Bounds on ground-state correlations in the t–J–V model on the pyrochlore lattice at n = 3/4

Spin-½ electrons move on an infinite three-dimensional lattice with sites A, B, C and D in each cell, and the operators c are projected so that no site is doubly occupied. Each cell's bonds, with the far end's cell offset in brackets, are A–B, A–C, A–D, B–C, B–D, C–D, B–A(1,0,0), C–A(0,1,0), D–A(0,0,1), B–D(1,0,−1), B–C(1,−1,0), C–D(0,1,−1). Each site has six bonds.

  H = Σ_bonds [−t T_ij + V n_i n_j + J(S_i·S_j − (1/4) n_i n_j)],

with T_ij = Σ_σ (c†_iσ c_jσ + h.c.), n_i = n_i↑ + n_i↓ and S_i the spin at i. Here t = 1, V = 3 and J = 1. There are n = 3/4 electrons per site, or 3 per cell, and e is the ground-state energy per site. What can be proved about ⟨n(A000) n(B000)⟩ and ⟨T(A000,B000)⟩ and about other local means, in any ground state averaged over the translations and point symmetries of H? Sites are named by position, so B100 is site B of cell (1,0,0).

Bounds and proved ranges are rounded outwards (lower ends down, upper ends up), and a tiny safety margin can shift even round values. Percentages and ratios come from the printed numbers.

Averaging also over spin rotations changes none of the means bounded here. The state's expectation values (moments) have the given density, and obey four more kinds of constraint. Minimizing and maximizing a mean over all symmetric moments that do so is a semidefinite program, whose dual certifies the range.

Positivity: ⟨O†O⟩ ≥ 0 for every O on one bond, and for all linear combinations of the following. Operators are taken from windows: those of radius 0 to 2, counted in bonds, around the sites A011 B011 C011 D011 A012 C101 D110 A111 hold 8, 28 and 78 sites. The largest supplies c_i. That of radius 0 supplies S_i; n_i; c†_i c_j; c_i c_j; ñ_i c_j; S_i c_j; S_i S_j. Here a pair i, j is a bond; ñ_i = n_i − 2/3. Adjoints and all spin components are included. Positivity is also imposed for all O on the sites A000 B000 C000 D000 A001. These involve 759 moments and give e ≥ 3.002.

Energy: a ground state lies below every trial state. Uncorrelated sites, filled at random, have energy 297/64. A Fermi sea with one fixed spin direction on each site (a net spin of 0.04 per site, densities that differ by up to 0.84 on equivalent sites) gives e ≤ 3.755. Separate rods holding 17/24 of the bonds, in matrix-product states of bond dimension 120, give e ≤ 3.496. So the moments' energy is held below 3.496.

Stationarity: ⟨[H, O]⟩ = 0 for every number-conserving O. A search among O of low degree gave four independent equations with no new moments.

Stability: the state is a ground state of H − μN for some chemical potential μ, so ⟨O†[H − μN, O]⟩ ≥ 0. This is imposed for linear combinations of one-site operators from the window of radius 0. Since μ is unknown, they have to conserve N. For Hermitian O it is the sum rule ⟨[O, [H, O]]⟩ ≥ 0:
  O = n(A000) gives 6⟨T(A000,B000)⟩ ≥ 0;
  O = Sᶻ(A000) gives 1.5⟨T(A000,B000)⟩ − 4⟨S(A000)·S(B000)⟩ ≥ 0.

The table has the proved ranges as constraints are added, and then as some are weakened again.
constraints | ⟨n(A000) n(B000)⟩ | ⟨T(A000,B000)⟩ | seconds
single bonds and energy | 0.499 to 0.667 | −0.166 to 0.501 | <0.1
positivity and energy | 0.500 to 0.581 | 0.086 to 0.326 | 8
+ stationarity | 0.501 to 0.581 | 0.087 to 0.326 | 9
+ stability | 0.501 to 0.581 | 0.087 to 0.326 | 9
all four, with the mean-field ceiling 3.755 | 0.499 to 0.602 | −0.001 to 0.326 | 7
no energy ceiling | 0.499 to 0.751 | −0.001 to 0.326 | 5
no energy ceiling and no stability | 0.499 to 0.751 | −0.340 to 0.326 | 5
For ⟨n(A000) n(B000)⟩, stationarity narrows the range by 1.2%. With no ceiling it is 3.2 times as wide. For ⟨T(A000,B000)⟩, stationarity narrows the range hardly at all. With no ceiling it is 1.4 times as wide, and there stability cuts 51% of the range.

With all constraints, the proved ranges are these, beside uncertified values.
mean | bonds apart | proved range | best trial state | mean field
⟨T(A000,B000)⟩ | 1 | 0.087 to 0.326 | 0.222 | 0.103
⟨T(A000,A001)⟩ | 2 | −0.355 to 0.331 | −0.011 | −0.003
⟨T(B000,A001)⟩ | 2 | −0.251 to 0.199 | −0.029 | −0.012
⟨S(A000)·S(B000)⟩ | 1 | −0.143 to 0.006 | −0.088 | −0.056
⟨S(A000)·S(A001)⟩ | 2 | −0.501 to 0.186 | 0.004 | 0.170
⟨S(B000)·S(A001)⟩ | 2 | −0.277 to 0.131 | −0.00006 | −0.054
⟨n(A000) n(B000)⟩ | 1 | 0.501 to 0.581 | 0.536 | 0.513
⟨n(A000) n(A001)⟩ | 2 | 0.499 to 0.742 | 0.561 | 0.678
⟨n(B000) n(A001)⟩ | 2 | 0.499 to 0.646 | 0.562 | 0.524

The sign of the spin correlation is left open for ⟨S(A000)·S(B000)⟩, ⟨S(A000)·S(A001)⟩ and ⟨S(B000)·S(A001)⟩. The ranges exclude none of the mean-field values. The energy itself is known to 43% of the 1.145 gained over the uncorrelated sites: 3.002 ≤ e ≤ 3.496.